Diffusion coefficient of a lattice gas whose particles have two internal states

Each site of an infinite chain is empty (0) or holds one particle, in state X or Y. Strings of adjacent sites change at these rates, which add where two rules make the same change:
X0 ⇌ 0X: 4 both ways
Y0 ⇌ 0Y: 1 both ways
XY ⇌ YX: 2 both ways
X ⇌ Y: 1/4 forward, 3/4 back
XY ⇌ YY: 1 forward, 3 back
YX ⇌ YY: 1 forward, 3 back
In equilibrium the sites are independent, and 0, X, Y have probabilities 3/7, 3/7, 1/7. Particles are conserved, so there is no gap: if nothing else is conserved, hydrodynamics predicts that a wave of small wave number k relaxes at the rate Dk². Bound the Green–Kubo coefficient D.

Bounds are rounded outwards (lower ones down, upper ones up). Percentages come from the printed bounds, and the one after “at least” is rounded down.

The density is 4/7, and the particle number's variance per site is χ = 12/49. By the Varadhan–Spohn formula, Dχ is the infimum of ΣPc(d + δG)². The sum is over the forward moves, of probability P, rate c and particle displacement d, and δG is the change in any weighted count G of local patterns. G = 0 gives Dχ ≤ (9/49)(4) + (3/49) = 39/49, so D ≤ 13/4.

Upper bounds. Let N count a pattern, with * for any site. Scaling one count optimally removes b²/A, where b = ΣPc·d·δG and A = ΣPc·δG². For G = N(XY) − N(YX), the flux Pc splits by (d, δG), apart from (0, 0), as (0, −2): 54/2401, (0, −1): 270/2401, (0, 1): 18/343, (1, −2): 27/2401, (1, −1): 72/2401, (1, 0): 192/343, (1, 1): 432/2401, (1, 2): 36/2401. The distinct gains from a pattern of up to 3 sites that contains no 0, alone or less its mirror image:
G | b | A | D ≤
N(XY) | 27/343 | 1395/4802 | 3.163
N(XXY) | 81/2401 | 0.1335 | 3.216
N(XYY) | 27/2401 | 0.1091 | 3.246
N(XY) − N(YX) | 54/343 | 1368/2401 | 3.073
N(XXY) − N(YXX) | 162/2401 | 0.2356 | 3.172
N(XYY) − N(YYX) | 54/2401 | 0.1297 | 3.235
Together, N(XY) − N(YX), N(X*Y) − N(Y*X) and N(XYY) − N(YYX) have A = [[1368/2401,−648/2401,0.08139], [−648/2401,1566/2401,0.06426], [0.08139,0.06426,0.1297]] and b = (54/343, 0, 54/2401). The weights −A⁻¹b = (−0.379, −0.171, 0.149) remove b·A⁻¹b, and give D ≤ 3.021.

Lower bounds. Take other reversible rates a, of either sign, on the same moves, such that forward minus backward rates in a window equal h(window less its last site) − h(window less its first). Then ΣPa·δG = 0 for every G, and Cauchy–Schwarz gives Dχ ≥ (ΣPad)²/Σ(Pa²/c).
With each rule padded to 2 sites (an odd extra site goes on the right), take a = 8 for X0→0X (c = 4), 4 for Y0→0Y (c = 1), 3 for XY→YX (c = 2), 1 for XY→YY (c = 5/4), −1 for YX→YY (c = 1), and otherwise 0. Here c counts only the rules as padded. Then h = 8[X] + 4[Y], where brackets test a pattern. So Dχ ≥ (12/7)²/(2109/490), and D ≥ 2.788.
With each rule padded to 3 sites (an odd extra site goes on the right), take a = 22 for X00→0X0 (c = 4), 22 for X0X→0XX (c = 4), 22 for X0Y→0XY (c = 4), 10 for Y00→0Y0 (c = 1), 10 for Y0X→0YX (c = 1), 10 for Y0Y→0YY (c = 1), 7 for XY0→YX0 (c = 2), 6 for XYX→YXX (c = 2), 6 for XYY→YXY (c = 2), 1 for 0XX→0YX (c = 1/4), 1 for 0XY→0YY (c = 1/4), −1 for XX0→XY0 (c = 1/4), −2 for YX0→YY0 (c = 5/4), −2 for YXX→YYX (c = 5/4), −2 for YXY→YYY (c = 5/4), 1 for XY0→YY0 (c = 1), 2 for XYX→YYX (c = 1), 2 for XYY→YYY (c = 1), and otherwise 0. Here c counts only the rules as padded. Then h = 22[X*] − [XX] − [XY] + 10[Y*] + 3[YX] + 3[YY]. So Dχ ≥ (228/49)²/(15051/490), and D ≥ 2.878.

Optimizing over all patterns, or all such rates, within a window:
sites | independent choices of a | D ≥ | D ≤ | seconds
2 | 3 | 2.789 | 3.073 | <0.01
3 | 7 | 2.879 | 3.020 | 0.01
4 | 24 | 2.916 | 3.001 | 0.1
5 | 68 | 2.948 | 2.994 | 1
6 | 209 | 2.961 | – | 2

So 2.961 ≤ D ≤ 2.994, a width of 1.1% of the upper bound. The uncorrelated estimate G = 0 is too high by at least 8.5%. With the same rates at other densities (a on 5 sites, G on 4):
density | bound from G = 0 | D ≥ | D ≤
4/31 | 3.250 | 3.185 | 3.196
4/13 | 3.250 | 3.092 | 3.119
4/5 | 3.250 | 2.813 | 2.894
12/13 | 3.250 | 2.737 | 2.834